Bazley's projection for a perturbed oscillator in three dimensions

(a) A particle in three dimensions has H = −∇² + V with V = V₀ + P, V₀ = r²/4 and P = 4/(r² + 1)² (ħ²/2m = 1). E₀ is its lowest energy. Bound E₀ from below using only matrix elements of 1/P.
(b) As in (a), with V₀ = r².
(c) As in (a), with V₀ = 4r².

Bounds are rounded outwards (lower ones down, upper ones up). Gaps and percentages come from the rounded numbers as printed.

(a) The ground state has no node, so work among radial states. Here ∇²ψ = ψ″ + 2ψ′/r, with weight r².

With V₀ alone the levels are eₙ = (1/2)(4n + 3), so E₀ ≥ 3/2. As P > 0, Cauchy–Schwarz gives P ≥ Σ|φᵢ⟩(M⁻¹)ᵢⱼ⟨φⱼ| over the first few eigenfunctions, with Mᵢⱼ = (φᵢ, φⱼ/P). This leaves all other levels unmoved. Here 1/P = r⁴/4 + r²/2 + 1/4. In units of ‖φ₀‖², integrals are averages over e^(−r²/2), with ⟨rⁿ⁺²⟩/⟨rⁿ⟩ = n + 3.

Start with φ₀ = e^(−r²/4):
  M₀₀ = ⟨1/4 + r²/2 + r⁴/4⟩ = 1/4 + 3/2 + 15/4 = 11/2
The lowest level moves to 3/2 + 2/11 = 37/22, which is under e₁ = 7/2 and so bounds E₀.

Add φ₁ = (1 − r²/3)e^(−r²/4), of energy 7/2 and squared norm 2/3:
  M₀₁ = ⟨1/4 + 5r²/12 + r⁴/12 − r⁶/12⟩ = 1/4 + 5/4 + 5/4 − 35/4 = −6
  M₁₁ = ⟨1/4 + r²/3 − r⁴/18 − r⁶/9 + r⁸/36⟩ = 1/4 + 1 − 5/6 − 35/3 + 105/4 = 15
On this span the operator is diag(e) + M⁻¹diag(‖φ‖²) = [[113/62, 8/93], [4/31, 1997/558]]. Its characteristic equation 1116E² − 6028E + 7267 = 0 has no root below 1.81, which is under e₂ = 11/2 and so bounds E₀.

Upper bound. Take ψ = (1 + r²)φ with φ = e^(−3r²/8), where the prefactor cancels the denominator of P. Averaging over the normalized φ², ⟨rⁿ⁺²⟩/⟨rⁿ⟩ = 2(n + 3)/3, so ⟨r²⟩ = 2, ⟨r⁴⟩ = 20/3 and ⟨r⁶⟩ = 280/9. Then
  norm = ⟨r⁴ + 2r² + 1⟩ = 20/3 + 4 + 1 = 35/3
  kinetic = ⟨9r⁶/16 − 15r⁴/8 + 25r²/16⟩ = 35/2 − 25/2 + 25/8 = 65/8
  potential = ⟨r⁶/4 + r⁴/2 + r²/4 + 4⟩ = 70/9 + 10/3 + 1/2 + 4 = 281/18
and E₀ ≤ (65/8 + 281/18)/(35/3) = 1709/840 < 2.035.

So 1.810 ≤ E₀ ≤ 2.035, a gap of 45% of the shift that P causes (0.496). Numerically (uncertified) E₀ ≈ 1.9964. On the same scale the lower bounds 1.500, 1.681 and 1.810 miss it by 100%, 64% and 38%, and the upper by 7.8%.

(b) With V₀ alone the levels are eₙ = 4n + 3, so E₀ ≥ 3. Here 1/P = r⁴/4 + r²/2 + 1/4. In units of ‖φ₀‖², integrals are averages over e^(−r²), with ⟨rⁿ⁺²⟩/⟨rⁿ⟩ = (n + 3)/2.

Start with φ₀ = e^(−r²/2):
  M₀₀ = ⟨1/4 + r²/2 + r⁴/4⟩ = 1/4 + 3/4 + 15/16 = 31/16
The lowest level moves to 3 + 16/31 = 109/31, which is under e₁ = 7 and so bounds E₀.

Add φ₁ = (1 − 2r²/3)e^(−r²/2), of energy 7 and squared norm 2/3:
  M₀₁ = ⟨1/4 + r²/3 − r⁴/12 − r⁶/6⟩ = 1/4 + 1/2 − 5/16 − 35/16 = −7/4
  M₁₁ = ⟨1/4 + r²/6 − 11r⁴/36 − r⁶/9 + r⁸/9⟩ = 1/4 + 1/4 − 55/48 − 35/24 + 105/16 = 107/24
On this span the operator is diag(e) + M⁻¹diag(‖φ‖²) = [[8135/2141, 448/2141], [672/2141, 15483/2141]]. Its characteristic equation 2141E² − 23618E + 58689 = 0 has no root below 3.78, which is under e₂ = 11 and so bounds E₀.

Upper bound. Take ψ = (1 + r²)φ with φ = e^(−3r²/4), where the prefactor cancels the denominator of P. Averaging over the normalized φ², ⟨rⁿ⁺²⟩/⟨rⁿ⟩ = (n + 3)/3, so ⟨r²⟩ = 1, ⟨r⁴⟩ = 5/3 and ⟨r⁶⟩ = 35/9. Then
  norm = ⟨r⁴ + 2r² + 1⟩ = 5/3 + 2 + 1 = 14/3
  kinetic = ⟨9r⁶/4 − 3r⁴/2 + r²/4⟩ = 35/4 − 5/2 + 1/4 = 13/2
  potential = ⟨r⁶ + 2r⁴ + r² + 4⟩ = 35/9 + 10/3 + 1 + 4 = 110/9
and E₀ ≤ (13/2 + 110/9)/(14/3) = 337/84 < 4.012.

So 3.780 ≤ E₀ ≤ 4.012, a gap of 24% of the shift that P causes (0.966). Numerically (uncertified) E₀ ≈ 3.9659. On the same scale the lower bounds 3.000, 3.516 and 3.780 miss it by 100%, 47% and 19%, and the upper by 4.8%.

(c) With V₀ alone the levels are eₙ = 2(4n + 3), so E₀ ≥ 6. Here 1/P = r⁴/4 + r²/2 + 1/4. In units of ‖φ₀‖², integrals are averages over e^(−2r²), with ⟨rⁿ⁺²⟩/⟨rⁿ⟩ = (n + 3)/4.

Start with φ₀ = e^(−r²):
  M₀₀ = ⟨1/4 + r²/2 + r⁴/4⟩ = 1/4 + 3/8 + 15/64 = 55/64
The lowest level moves to 6 + 64/55 = 394/55, which is under e₁ = 14 and so bounds E₀.

Add φ₁ = (1 − 4r²/3)e^(−r²), of energy 14 and squared norm 2/3:
  M₀₁ = ⟨1/4 + r²/6 − 5r⁴/12 − r⁶/3⟩ = 1/4 + 1/8 − 25/64 − 35/64 = −9/16
  M₁₁ = ⟨1/4 − r²/6 − 23r⁴/36 + 2r⁶/9 + 4r⁸/9⟩ = 1/4 − 1/8 − 115/192 + 35/96 + 105/64 = 49/32
On this span the operator is diag(e) + M⁻¹diag(‖φ‖²) = [[15418/2047, 768/2047], [1152/2047, 89494/6141]]. Its characteristic equation 6141E² − 135748E + 672772 = 0 has no root below 7.5, which is under e₂ = 22 and so bounds E₀.

Upper bound. Take ψ = (1 + r²)φ with φ = e^(−4r²/3), where the prefactor cancels the denominator of P. Averaging over the normalized φ², ⟨rⁿ⁺²⟩/⟨rⁿ⟩ = 3(n + 3)/16, so ⟨r²⟩ = 9/16, ⟨r⁴⟩ = 135/256 and ⟨r⁶⟩ = 2835/4096. Then
  norm = ⟨r⁴ + 2r² + 1⟩ = 135/256 + 9/8 + 1 = 679/256
  kinetic = ⟨64r⁶/9 + 32r⁴/9 + 4r²/9⟩ = 315/64 + 15/8 + 1/4 = 451/64
  potential = ⟨4r⁶ + 8r⁴ + 4r² + 4⟩ = 2835/1024 + 135/32 + 9/4 + 4 = 13555/1024
and E₀ ≤ (451/64 + 13555/1024)/(679/256) = 20771/2716 < 7.648.

So 7.500 ≤ E₀ ≤ 7.648, a gap of 9.1% of the shift that P causes (1.62). Numerically (uncertified) E₀ ≈ 7.6217. On the same scale the lower bounds 6.000, 7.163 and 7.500 miss it by 100%, 28% and 7.5%, and the upper by 1.6%.